⁷²Br in the p3/2–f5/2–p1/2 shell model with a surface delta force, spin 2

⁷²Br is modelled as seven protons and nine neutrons outside an inert ⁵⁶Ni core, in the finite basis of the orbits 1p3/2, 0f5/2 and 1p1/2 at ε = 0, 0.8 and 1.1 MeV. They interact only through the surface delta force −4πA δ(Ω₁₂), with all radial integrals set to 1 and A = 0.6 MeV for pairs of isospin 0 and 0.4 MeV for isospin 1. Bound E, the lowest of the 3,312 levels with spin I = 2.

Bounds are rounded outwards (lower ones down, upper ones up). Gaps come from the printed numbers, and each set of other percentages is rounded to sum to 100%, counting any unlisted rest.

Diagonal elements of the interaction V, in MeV:
p3/2–p3/2, J = 0…3: −0.80, −0.72, −0.16, −0.72
p3/2–f5/2, J = 1…4: −2.16, −0.86, −0.45, −0.86 (T = 0) and 0, −0.14, 0, −0.46 (T = 1)
p3/2–p1/2, J = 1, 2: −1.20, −0.72 (T = 0) and 0, −0.32 (T = 1)
f5/2–f5/2, J = 0…5: −1.20, −0.98, −0.27, −0.55, −0.11, −0.86
f5/2–p1/2, J = 2, 3: −0.48, −1.20 (T = 0) and −0.48, 0 (T = 1)
p1/2–p1/2, J = 0, 1: −0.40, −0.60
Between J = 0 pairs in p3/2, f5/2, p1/2, V ≈ [−0.80, −0.98, −0.57; −0.98, −1.20, −0.69; −0.57, −0.69, −0.40].

Average over all determinants of protons (p3/2)⁴ (f5/2)³, neutrons (p3/2)⁴ (f5/2)⁵. Pair counts times means of the unrounded V, isospin 0 then 1, are 10·(−0.720) + 18·(−0.267) for p3/2–p3/2, 16·(−0.900) + 48·(−0.200) for p3/2–f5/2 and 8.75·(−0.771) + 19.25·(−0.240) for f5/2–f5/2. With Σε = 6.4, this centroid, taken without regard to spin, is −40.97.

H is the sum over 120 pairs of V + (ε₁ + ε₂)/15, whose lowest eigenvalues, with their (J, T), are at least −3.523 (1, 0), −2.324 (0, 1), −2.002 (1, 0), −1.981 (2, 0), −1.949 (3, 0) and −1.285 (2, 1). So E ≥ 120·(−3.523) ≥ −422.76. By Yang's bound one pair state holds at most 16·10/(2·24) = 10/3 pairs, so filling the multiplets gives E ≥ 10·(−3.523) + 10·(−2.324) + 10·(−2.002) + (50/3)·(−1.981) + (70/3)·(−1.949) + 50·(−1.285) ≥ −221.24.

Minimizing ⟨H⟩ over two-body density matrices that obey necessary conditions gives a lower bound. Coupled to good angular momentum, the matrix has 63 entries, with ⟨I²⟩ = 6 (which fixes the spin only on average) and ⟨T²⟩ ≥ 2. D, Q and G require ⟨O†O⟩ ≥ 0 for O = aa, a†a† and a†a, and T1 and T2 require ⟨O†O + OO†⟩ ≥ 0 for a†a†a† and a†a†a, in blocks labelled by the rank and isospin of O. Where a row's optimum clearly violates a block not yet imposed, one is named. The last row gives up isospin averaging, to fix exactly Z = 7 valence protons.
conditions | blocks, largest size | E ≥ | gap | violated eigenvalue | time
D | 10, 5 | −207.35 | 1864% | G(1, 0): −5.8 | 30 ms
DQ | 20, 5 | −79.79 | 358% | G(2, 0): −1.3 | 50 ms
DG | 22, 8 | −58.73 | 110% | Q(1, 0): −0.21 | 80 ms
DQG | 32, 8 | −57.09 | 90% | T2(3/2, 1/2): −0.22 | 90 ms
+T1 | 45, 22 | −56.86 | 88% | T2(3/2, 1/2): −0.16 | 0.2 s
+T2 | 60, 66 | −52.69 | 38% | – | 1 s
+sharp Z | 64, 130 | −51.58 | 25% | – | 13 s
From above, diagonalization (17,411 states, 4 s) gives −49.44. So −51.58 ≤ E ≤ −49.44 MeV, with the lower bound from the +sharp Z row, whose own certificate isn't printed. Gaps to that upper bound are shares of 8.47 MeV, the trial state's gain below the centroid.

In the trial state, the DQG certificate's squares make up its gap of 7.65 MeV (G 79%, Q 21%). Of its 12 G blocks, these matter most. Listed, from unrounded values, are the lowest eigenvalue at the DQ optimum, the MeV lost if the block is dropped, its squares' value in the trial state, and the main transitions in its leading square.
block | eigenvalue | loss | value | transitions
(1, 0) | −1.07 | 3.9 | 0.87 | 33% f5/2→p3/2, 27% p3/2→f5/2, 19% p3/2→p3/2
(2, 1) | −0.33 | 2.9 | 1.70 | 21% f5/2→f5/2, 20% f5/2→p1/2, 19% p1/2→p3/2
(1, 1) | −0.53 | 1.2 | 1.17 | 30% f5/2→p3/2, 27% p3/2→f5/2, 24% f5/2→f5/2
(3, 0) | −0.65 | 0.83 | 1.16 | 55% p1/2→f5/2, 15% f5/2→f5/2, 14% f5/2→p1/2
(2, 0) | −1.33 | 0.54 | 0.83 | 40% p1/2→p3/2, 19% p1/2→f5/2, 15% f5/2→p3/2
(3, 1) | −0.17 | 0.057 | 0.31 | 38% p1/2→f5/2, 24% f5/2→f5/2, 22% f5/2→p1/2

The orbits' occupations (uncertified), and the number of pairs in the fullest J = 0 isotriplet:
optimum | p3/2 | f5/2 | p1/2 | pairs
DQ | 5.02 | 8.56 | 2.42 | 7.73
DQG | 5.56 | 8.13 | 2.31 | 1.92
+T1 | 5.49 | 8.04 | 2.47 | 2.26
+T2 | 6.30 | 7.71 | 1.99 | 2.49
diagonalization | 6.07 | 7.63 | 2.30 | 2.16

The lowest level of each of these spins, with the same H, has these two lower bounds and upper bound:
I | DQG | +T2, proton number fixed exactly | E ≤
0 | −57.38 | −51.91 | −49.29
1 | −57.30 | −51.81 | −49.48
2 | −57.09 | −51.58 | −49.44
3 | −56.78 | −51.21 | −48.98
4 | −56.35 | −50.69 | −48.88
5 | −55.80 | −50.00 | −47.87
6 | −55.11 | −49.14 | −47.44
These figures can't order I = 0, 2, 3, 4 or 5 against I = 1. Above the I = 1 level, I = 6 lies at 0.34 to 4.37 MeV.